The 3dσ level of an electron and the charges 5 and −2 at R = 1.5 bohr

An electron in ℝ³ has H = −½Δ − 5/r_A + 2/r_B in atomic units, with A and B fixed 1.5 apart. In ξ = (r_A+r_B)/1.5 and η = (r_B−r_A)/1.5, 3dσ has axial angular momentum m = 0, no node in ξ and 2 nodes in η. We enclose the 3dσ eigenvalue E.

Bounds are rounded outwards (lower ones down, upper ones up). Gaps and percentages come from the printed numbers, unless stated otherwise.

At R = 0 the level is the 3d state of charge 3, at −1/2. At large R, 3dσ becomes A's n = 3 parabolic state with n₁ = 0, n₂ = 2, at −25/18.

With E = −(8/9)p², 2r_Ar_B(H−E) splits into
X = −∂(ξ²−1)∂ + p²(ξ²−1) − 4.5ξ on ξ > 1 and Y = −∂(1−η²)∂ + p²(1−η²) − 10.5η on |η| < 1.
Let α be X's lowest eigenvalue, and β Y's third. Both grow with p, and they cancel at the p of 3dσ. So any p and λ with α ≥ λ ≥ −β prove E ≥ −(8/9)p², and the reverse inequalities prove the reverse.

For a lower bound take p = 0.685 and λ = −8.15, and put ν = 4.5/2p = 450/137 and x = 1.37(ξ−1). Expand in Laguerre functions, f = e^(−x/2) Σ cₖLₖ(x). X is the diagonal 2.74(k+1/2) − ν(ν−1) − 4.5, plus D†D with D = x d/dx + x/2 − 313/137. D†D is a sum of squares that link neighbouring k. Dropping the squares that reach k ≥ 3 can only lower X + 8.15. It leaves a diagonal tail ≥ 5.73 and this form, exact in the proof and rounded here:
−2.484c₀² + 0.2556c₁² + 2.996c₂² + (2.285c₀ + c₁)² + (1.285c₁ + 2c₂)².
Gaussian elimination, here and below on the exact form, gives the pivots 2.74 (c₀), 0.998 (c₁), 0.379 (c₂). Each negative one counts an eigenvalue under λ, and with no negative pivot, α ≥ −8.15.

On series Σ (2l+1)uₗPₗ(η) of Legendre polynomials, Y − 8.15 has the form Σ [(2l+1)(l²+l−18.65)uₗ² + 10.5(l+1)(uₗ−uₗ₊₁)² + 0.469225(l+1)(l+2)(uₗ−uₗ₊₂)²/(2l+3)]. Dropping the squares that reach l ≥ 6 leaves a tail ≥ 23.35 and this symmetric 6×6 band matrix:
l | diagonal | to l+1 | to l+2 | pivot
0 | −7.837 | −10.5 | −0.3128 | −7.84
1 | −17.89 | −21 | −0.5631 | −3.82
2 | −9.633 | −31.5 | −0.8044 | 101
3 | 28.56 | −42 | −1.043 | 20.6
4 | 107.5 | −52.5 | – | 21.1
5 | 178.4 | – | – | 36.6
With 2 negative pivots, β ≥ 8.15 and E ≥ −(8/9)(0.685)² ≥ −0.4171.

For an upper bound keep every square, but set the coefficients with k ≥ 3 or l ≥ 6 to zero, which can only raise α and β. At p = 0.678, λ = −8.25 and ν = 375/113, X + 8.25 gives
−2.588c₀² + 0.1236c₁² + 2.836c₂² + (2.319c₀ + c₁)² + (1.319c₁ + 2c₂)² + (0.3186c₂)²,
which is about −1.5 at (c₀, c₁, c₂) = (−4, 5, −2), so α < −8.25. Y − 8.25 gives Σ [(2l+1)(l²+l−18.75)uₗ² + 10.5(l+1)(uₗ−uₗ₊₁)² + 0.459684(l+1)(l+2)(uₗ−uₗ₊₂)²/(2l+3)]:
l | diagonal | to l+1 | to l+2 | pivot
0 | −7.944 | −10.5 | −0.3065 | −7.94
1 | −18.20 | −21 | −0.5516 | −4.32
2 | −10.16 | −31.5 | −0.7880 | 88.1
3 | 27.82 | −42 | −1.022 | 18.4
4 | 107.8 | −52.5 | – | 10.9
5 | 241.8 | – | – | −34.7
With 3 negative pivots, β < 8.25 and E < −0.4086.

Keeping N Laguerre and L Legendre terms, and tuning p, gives these bounds on E. The spreads are the distances between the two bounds on α, and on β, at the true p.
N | L | α spread | β spread | lower | upper | gap/(−E) | time
0 | 0 | – | – | −17.1 | none | – | 6 ms
2 | 4 | 1 | 2 | −0.497 | −0.339 | 38% | 10 ms
3 | 6 | 0.007 | 0.05 | −0.4137 | −0.4109 | 0.68% | 9 ms
4 | 8 | 0.0001 | 4×10⁻⁵ | −0.4114142 | −0.4114057 | 0.0021% | 8 ms
5 | 10 | 1×10⁻⁵ | 4×10⁻⁹ | −0.41141022 | −0.41140974 | 0.00012% | 9 ms
6 | 10 | 1×10⁻⁶ | 4×10⁻⁹ | −0.411410061 | −0.411410004 | 1.4×10⁻⁵% | 9 ms
8 | 10 | 4×10⁻⁸ | 4×10⁻⁹ | −0.4114100396 | −0.4114100375 | 5.1×10⁻⁷% | 10 ms
The first row, with no squares, solves 2p + 2.25/p − 5.0625/p² = 9. With long cuts but one whole group of squares omitted, the bound is −5.93 without 10.5(1−η) (1341% too low), −0.545 without D†D (32% too low) and −0.426 without p²(1−η²) (3.5% too low).

Uncertified, the eigenfunctions of X and Y for 3dσ have ⟨ξ⟩ = 4.061, ⟨ξ²⟩ = 19.42, ⟨η⟩ = −0.168 and ⟨η²⟩ = 0.414. So ⟨1/r_A⟩ = (4/3)(4.061 − 0.168)/(19.42 − 0.414) = 0.273, ⟨1/r_B⟩ = (4/3)(4.061 + 0.168)/(19.42 − 0.414) = 0.297. Their unrounded values give ⟨−½Δ⟩ = 0.361 and, by the virial theorem, dE/dR = 0.034.

Stretching the pair in 3dσ, cuts that reach a gap of 0.01% before rounding give:
R | p | N | L | E
0.8 | 0.38 | 4 | 7 | [−0.45898, −0.45896]
1.5 | 0.68 | 4 | 8 | [−0.41142, −0.41140]
2.5 | 1.2 | 4 | 9 | [−0.43393, −0.43391]
4 | 2.3 | 3 | 11 | [−0.66516, −0.66514]
6 | 4.1 | 2 | 13 | [−0.93775, −0.93772]
12 | 9.3 | 2 | 17 | [−1.1941, −1.1939]